Free energy of the spin-½ XXZ model on the square lattice with two types of bond at T = 10

The infinite square lattice has sites A and B in each cell (x,y). With a bare letter meaning cell 0, the bonds of type 1 are the translates of A–A(0,1) and A–B; those of type 2 are the translates of A–B(−1,0) and B–B(0,1). Each site has Pauli matrices X, Y, Z, and H is the sum of XᵢXⱼ + YᵢYⱼ + 4 ZᵢZⱼ over bonds of type 1 and (1/2) XᵢXⱼ + (1/2) YᵢYⱼ + 2 ZᵢZⱼ over bonds of type 2. Bound f = −T ln tr e^(−H/T) per site.

Bounds are rounded outwards (lower ones down, upper ones up). Gaps and their scale Δ come from the printed numbers, and Δ is rounded up.

Cover the lattice with copies of a tile of N sites. The product of their Gibbs states gives Nf ≤ −T ln tr e^(−H_tile/T) + ⟨cut bonds⟩ (Gibbs–Bogoliubov).

The tile 1 = A, 2 = B has these levels, with Sᶻ = ΣZᵢ/2.
Sᶻ = 0: on ↑↓, ↓↑, [−4, 2; 2, −4] gives −6, −2
Sᶻ = ±1: 4
The trace is e^(3/5) + e^(1/5) + 2e^(−2/5) ≈ 4.38416, and the cut bonds average zero, so f ≤ −7.3899.

The tile 1 = A(0,−1), 2 = B(0,−1), 3 = A, 4 = B, repeated by (1,0) and (0,2), has these levels.
Sᶻ = 0: on ↑↑↓↓, ↑↓↑↓, ↑↓↓↑, ↓↑↑↓, ↓↑↓↑, ↓↓↑↑, [2, 0, 1, 2, 0, 0; 0, −2, 2, 2, 0, 0; 1, 2, −14, 0, 2, 2; 2, 2, 0, −14, 2, 1; 0, 0, 2, 2, −2, 0; 0, 0, 2, 1, 0, 2] gives (−13 − √337)/2, −6 − √65, −2, −1, −6 + √65, (−13 + √337)/2
Sᶻ = ±1: on ↑↑↑↓, ↑↑↓↑, ↑↓↑↑, ↓↑↑↑, [2, 2, 1, 0; 2, −2, 0, 2; 1, 0, 2, 2; 0, 2, 2, −2] gives (−3 − √41)/2, −1, (−3 + √41)/2, 4
Sᶻ = ±2: 14
The trace is e^(1.57) + e^(1.41) + 2e^(0.47) + e^(1/5) + 3e^(1/10) + … ≈ 21.714, so f ≤ −7.6948.

These are the bounds from the tiles found to keep the most squared coupling, with times that leave out that search.
N | bonds kept | f ≤ | time
2 | 1 of 4 | −7.3899 | <0.01 s
4 | 4 of 8 | −7.6948 | <0.01 s
6 | 7 of 12 | −7.7952 | <0.01 s
8 | 10 of 16 | −7.8455 | 0.02 s
10 | 13 of 20 | −7.8757 | 0.1 s
12 | 16 of 24 | −7.8958 | 2 s

Now order the sites by y, then x, then letter. Give each a shield, a few earlier sites, and let h be its bonds to earlier sites. By strong subadditivity, f is at least the mean over sites of ⟨h⟩ − T[S(site and shield) − S(shield)]. Each term alone is at least −T ln λmax(R), where R is e^(−h/T) traced over the site.
A has the earlier neighbours B(−1,0), A(0,−1), and R has eigenvalues 2.049, 2.099, 2.410 (×2). Its shield then grows by B(0,−1), A(1,−1), A(−1,0).
B has the earlier neighbours A, B(0,−1), and R has eigenvalues 2.049, 2.099, 2.410 (×2). Its shield then grows by A(1,−1), B(1,−1), A(2,−1).
So −5 ln(2.410 × 2.410) gives f ≥ −8.80. The Markov entropy decomposition instead minimizes that mean over density matrices that agree wherever their images under H's symmetries overlap, with shields grown to k sites. Its gap to the best tiling's f ≤ −7.8958 is given relative to Δ = 1.24, the most that the best lower bound lets f lie below −T ln 2.
k | unknown averages | f ≥ | gap/Δ | time
2 | 12 | −8.6994 | 65% | 0.1 s
3 | 38 | −8.3098 | 33% | 0.1 s
4 | 134 | −8.1907 | 24% | 0.3 s
5 | 487 | −8.1633 | 22% | 2 s

These are some uncertified averages in the density matrices that attain those bounds.
average | k = 2 | k = 3 | k = 5
⟨XX⟩ on A, A(0,1) | −0.064 | −0.124 | −0.125
⟨ZZ⟩ on A, A(0,1) | −0.536 | −0.483 | −0.431
⟨XX⟩ on A, B | −0.064 | −0.067 | −0.114
⟨ZZ⟩ on A, B | −0.536 | −0.516 | −0.457
⟨XX⟩ on A, B(−1,0) | −0.039 | −0.028 | −0.052
⟨ZZ⟩ on A, B(−1,0) | −0.532 | −0.421 | −0.275
⟨XX⟩ on B, B(0,1) | −0.039 | −0.055 | −0.049
⟨ZZ⟩ on B, B(0,1) | −0.532 | −0.348 | −0.308
⟨ZZ⟩ on A, B(0,−1) | 0.977 | 0.421 | 0.302

For comparison, the high-temperature series −T ln 2 − (45/4)T⁻¹ − (9/2)T⁻² − 32T⁻³ is no bound. It is set beside the bounds on f here.
T | k = 4 ≥ | tiles ≤ | series
40 | −28.012 | −27.958 | −28.010
20 | −14.446 | −14.333 | −14.441
10 | −8.191 | −7.895 | −8.133
5 | −6.295 | −5.392 | −6.152
5/2 | −6.211 | −4.853 | −9.001